Resonant atoms and molecules on the zigzag chain at filling 1

Each site of the infinite zigzag chain (short bonds join i to i + 1, and long bonds i to i + 2) holds any number of atoms a and molecules b, with n = n_a + 2n_b. A site has 2 short bonds and 2 long bonds.
H = −Σ_short K_ij − ½ Σ_long K_ij + Σ u_i, with K_ij = a_i†a_j + ½b_i†b_j + h.c. and u = (3/2)n(n − 1) + (3/2)n_b − ¾(b†a² + h.c.).
Bound e, the lowest energy per site at mean density ⟨n⟩ = 1.

Bounds and percentage ranges are rounded outwards (lower ends down, upper ends up), and the tail's coefficients down. Gaps and other percentages come from the printed numbers.

Anderson's bound writes H as a sum of overlapping cluster Hamiltonians h, each at least its lowest level. A chemical potential handles the density: replacing u by v = u + 0.4n shifts e by 0.4. Each h conserves N = Σ n, so small N can be diagonalized (levels at or near the minimum are rounded down, to certified floors). For the tail of large N, h is bounded by a sum of one-site floors, since ±K_ij ≤ n_i + n_j, and b†a² + h.c. ≤ 4n_b + ¼n_a(n_a − 1) gives u ≥ −(33/16)n + (21/16)n².
A short bond has h = −K₁₂ + (1/3)(v₁ + v₂). On |b, 0⟩, |a, a⟩, |a², 0⟩ (symmetrized) it is [19/15, 0, −¼√2; 0, 4/15, −2; −¼√2, −2, 19/15]. For N = 0…6 the lowest levels are 0, −0.867, −1.3134, −1.31, −0.851, 0.071, 1.46. For whole n the floor is 0.4375n² − (373/240)n ≥ 2n − 433/60 on each end, so h ≥ 2N − 433/30, which is at least −0.4334 from N = 7 on.
A long bond has 1/2 times the h of a short bond.
So e ≥ −0.4 − 1.3134 − 0.6567 ≥ −2.371.

For the star of bonds around a site, let h be 0.58u + 0.36n at the centre, plus the mean of 0.29u + 0.42n − K over its 2 short neighbours, plus the mean of 0.13u + 0.26n − 0.5K over its 2 long neighbours. For N = 0…7 the lowest levels are 0, −0.519, −0.81, −0.975, −1.0497, −1.0497, −0.98, −0.844, and none is below −0.643 from there to N = 15. For whole n the floor is 0.76125n² − 2.33625n ≥ 0.38n − 2.3875 on the centre, 0.19031n² − 0.58907n ≥ 0.38n − 1.19442 on each of 2 tips and 0.085312n² − 0.25407n ≥ 0.38n − 1.1713 on each of 2 tips, so h ≥ 0.38N − 7.11894, which is at least −1.039 from N = 16 on. The stars add up to H with u replaced by u + 1.04n, so e ≥ −1.04 − 1.0497 ≥ −2.090.

Trial states bound e from above. The best Gutzwiller product of one-site states that was found has probabilities P(0), P(1), … ≈ 0.267, 0.498, 0.204, 0.029, 0.002, <0.001, … with |⟨a⟩| = 0.96 and |⟨b⟩| = 0.06. From its unrounded amplitudes, on-site energy 0.831 and hopping −2.754 give e ≤ −1.923. Products of clusters of 2 sites, holding 1/2 of the short bonds, give −1.939. Matrix-product states of bond dimension 2, 4, 8 and 12 give −1.996, −2.009, −2.010 and −2.010.

In the table, a cluster's bonds first have equal weights within a class, each with its share of its ends. Then each u, n and bond gets its own weight. The chemical potential is optimized for every entry. Sectors up to the listed N are certified one by one, on symmetric states, which hold the lowest level by Perron–Frobenius. Gaps from the reweighted bounds to −2.010 are relative to T = 2.77, the size of the hopping energy in the matrix-product state.
clusters | sites | N ≤ | states in the largest sector | e ≥ (equal) | e ≥ (reweighted) | gap | seconds
bonds | 2, 2 | 18 | 195 | −2.371 | −2.371 | 13% | 0.4
pairs of adjacent bonds of one class | 3, 3 | 11 | 458 | −2.212 | −2.207 | 7.1% | 0.5
triangles | 3 | 11 | 458 | −2.206 | −2.206 | 7.1% | 0.3
two triangles on one bond | 4 | 14 | 7280 | −2.133 | −2.130 | 4.3% | 1
stars | 5 | 18 | 97298 | −2.093 | −2.090 | 2.9% | 41

Once averaged over the lattice's symmetries, a state has the same ⟨n⟩, ⟨u⟩ and ⟨K⟩ throughout each class, and reweighting exploits that. The optimum of the equally weighted stars has these uncertified averages:
part | averages | its best share of the class's u or K
α: 1 site of degree 4 | ⟨n⟩ = 1.00, ⟨u⟩ = 0.752 | 0.58
β: 2 sites of degree 1 | ⟨n⟩ = 1.01, ⟨u⟩ = 0.699 | 0.29
γ: 2 sites of degree 1 | ⟨n⟩ = 1.00, ⟨u⟩ = 0.657 | 0.13
2 short bonds α–β | ⟨K⟩ = 1.89 | 1.00
2 long bonds α–γ | ⟨K⟩ = 1.84 | 1.00
After reweighting, ⟨u⟩ = 0.723 on sites, ⟨K⟩ = 1.88 on short bonds and ⟨K⟩ = 1.86 on long bonds. Leaving the weights of n or of u unoptimized gives −2.091 or −2.093. With all weights free, also making equivalent sites agree on every P(n) up to n = 4 adds nothing visible. At the reweighted optimum (−2.090) the 5-site cluster has N = 5, and P(n) ≈ 0.244, 0.533, 0.203, 0.020, <0.001, … on a site of degree 4, against 0.252, 0.521, 0.203, 0.023, 0.001, <0.001, … in the matrix-product state. Thus −2.090 ≤ e ≤ −2.010, and the Gutzwiller bound is too high by 3.1% to 6.1% of T.

With the hopping scaled by s, using reweighted two triangles on one bond:
s | e ≥ | Gutzwiller e ≤
1/4 | −0.209 | −0.091
1/2 | −0.770 | −0.612
3/4 | −1.433 | −1.247
5/4 | −2.844 | −2.620
3/2 | −3.567 | −3.330
2 | −5.030 | −4.773
As e is concave in s, the true hopping energy at s = 1 is at least (−5.03 + 2.01)/1 = −3.02 and at most (−2.01 + 0.77)/0.5 = −2.48.